Certified bond orders and spin densities of a C₁₂H₁₂ non-Kekulé diradical with one hexagon in the Pariser–Parr–Pople model

The molecule is C₁₂H₁₂, with the SMILES [CH2]c1cc([CH2])c(C=C)cc1C=C. Its 12 carbons, numbered in that order, have one π orbital each, and the 12 bonds are 1–2–3–4–5, 6–7–8, 9–10–11–12, 2–10, 4–6 and 6–9. The Hamiltonian is H = −t Σ hᵢⱼ + U Σ nᵢ↑nᵢ↓ + Σ Vᵢⱼ(nᵢ − 1)(nⱼ − 1), where hᵢⱼ = Σσ (c†ᵢσ cⱼσ + h.c.) hops along a bond. Here t = 2.4 eV and U = 11.26 eV. The geometry is idealized as flat, with bonds of 1.4 Å, regular rings, radial bonds from the rings and 120° angles in the chains; 4–6–7–8 and 2–10–11–12 are trans. The last sum has each pair of atoms once. At r Å apart, Vᵢⱼ is Ohno's form U/√(1 + (Ur/14.4)²) rounded to 0.01 eV, which at the shortest distances gives 7.59 eV at 1.40 Å, 5.25 eV at 2.425 Å and 4.68 eV at 2.80 Å.

Consider the lowest state of this finite lattice model with 12 π electrons and total spin S = Sᶻ = 1, or the equal mixture if there are several. We bound its expectation values of 12 local operators X, such as h₇₈, Sᶻ₁, n₁↑n₁↓ and S₇·S₈. A bond's order is ⟨hᵢⱼ⟩/2.

Bounds are rounded outwards (lower ones down, upper ones up, after a tiny safety margin that can shift even round values). Ratios and percentages come from the printed numbers.

The Hückel levels are ±5.603, ±4.157, ±3.394, ±2.400, ±1.781 and 0 (twice) eV, so 12 free electrons leave an open shell, with two in the two orbitals at 0 eV. A Lanczos vector of spin 1 over 627,264 determinants shows that the lowest triplet has ⟨H⟩ ≤ −24.8062 eV, against −23.4409 eV for the best determinant found, a correlation energy of 1.3653 eV. So that triplet's ⟨X⟩ lies between the least and greatest values over all moments that obey its ceiling on ⟨H⟩, make ⟨A†B⟩ a positive semidefinite matrix, and have ⟨A†Z⟩ = 0 for Z = Σnᵢ − 12 and the total Sᶻ − 1 and S⁺. They are also invariant under particle–hole conjugation and the symmetry (1↔5, 2↔4, 6↔10, 7↔11, 8↔12). A and B run over 1, cᵢσ, nᵢ, nᵢ↑nᵢ↓, cᵢ↑cᵢ↓ and the spins Sᵢ and the families below, together with adjoints, spin-rotated images and i ↔ j.

level | added | moments | ⟨H⟩ ≥ | room under the ceiling | room/correlation energy | seconds for all X
1 | nᵢ↓cᵢ↑ on the 12 atoms | 400 | −29.1056 | 4.2994 | 315% | 6.6
2 | c†ᵢσ cⱼσ′ and cᵢσ cⱼσ′ on the 12 bonds | 979 | −26.1182 | 1.3120 | 96% | 42
3 | Sᶻᵢcⱼ↑ + S⁻ᵢcⱼ↓ on the 12 bonds; nᵢcⱼ↑ on the 12 bonds | 1878 | −25.4843 | 0.6781 | 50% | 200
4 | stationarity conditions, ⟨[H, A†B]⟩ = 0, true of any eigenstate, for A and B of the form cᵢ↑ or nᵢ↓cᵢ↑ | 2001 | −25.4821 | 0.6759 | 50% | 280

Each end of each interval on ⟨X⟩ has its own verified certificate.

X | free electrons | level 1 | level 2 | level 3 | level 4 | symmetry-averaged trial state
h₁₂ | 1.342 | [−0.25, 1.98] | [0.38, 1.75] | [0.597, 1.647] | [0.729, 1.530] | 1.189
h₂₃ | 1.106 | [−0.21, 1.42] | [0.47, 1.40] | [0.636, 1.348] | [0.744, 1.328] | 1.076
h₂,₁₀ | 0.862 | [−0.34, 1.75] | [0.33, 1.45] | [0.441, 1.298] | [0.474, 1.284] | 0.884
h₆₇ | 0.943 | [−0.32, 1.84] | [0.23, 1.52] | [0.368, 1.322] | [0.390, 1.304] | 0.788
h₇₈ | 1.717 | [0.11, 2.01] | [0.80, 1.96] | [1.113, 1.916] | [1.138, 1.894] | 1.682
h₇₈ − h₆₇ | 0.774 | [−1.45, 2.25] | [−0.56, 1.66] | [−0.121, 1.497] | [−0.077, 1.453] | 0.894
Sᶻ₁ | 0.250 | [−0.31, 0.51] | [−0.08, 0.49] | [0.051, 0.454] | [0.101, 0.422] | 0.322
Sᶻ₂ | 0.000 | [−0.29, 0.38] | [−0.21, 0.20] | [−0.180, 0.138] | [−0.134, 0.083] | −0.076
n₁↑n₁↓ | 0.187 | [−0.01, 0.42] | [0.01, 0.25] | [0.031, 0.204] | [0.044, 0.178] | 0.105
n₂↑n₂↓ | 0.250 | [0.04, 0.44] | [0.09, 0.34] | [0.130, 0.291] | [0.131, 0.290] | 0.207
S₆·S₇ | −0.083 | [−0.66, 0.66] | [−0.42, 0.13] | [−0.310, 0.039] | [−0.303, 0.036] | −0.101
S₇·S₈ | −0.276 | [−0.72, 0.72] | [−0.60, −0.08] | [−0.554, −0.202] | [−0.552, −0.206] | −0.420

Level 4 proves that the interaction lowers ⟨n₁↑n₁↓⟩. No level proves that bond 7–8 has a higher order than 6–7, that the interaction lowers ⟨S₇·S₈⟩ or that the spin density on atom 2 is negative, as in the trial state. Subtracting level 4's intervals of h₇₈ and h₆₇ would give [−0.166, 1.504], 1.09 times as wide as bounding the difference itself. Stationarity narrows the intervals by 1% for n₂↑n₂↓ up to 32% for Sᶻ₂.

A worse trial state raises the ceiling. At level 3 the interval for h₆₇ then grows like this:

ceiling raised by | room | interval | width/√room
0 | 0.6781 | [0.368, 1.322] | 1.2
0.7 | 1.3781 | [0.157, 1.492] | 1.1
2 | 2.6781 | [−0.120, 1.686] | 1.1
10 | 10.6781 | [−1.096, 2.001] | 0.95

From the first row to the third, the width goes as the room to the power 0.46, near the ½ expected if the least energy at fixed ⟨X⟩ is quadratic in ⟨X⟩.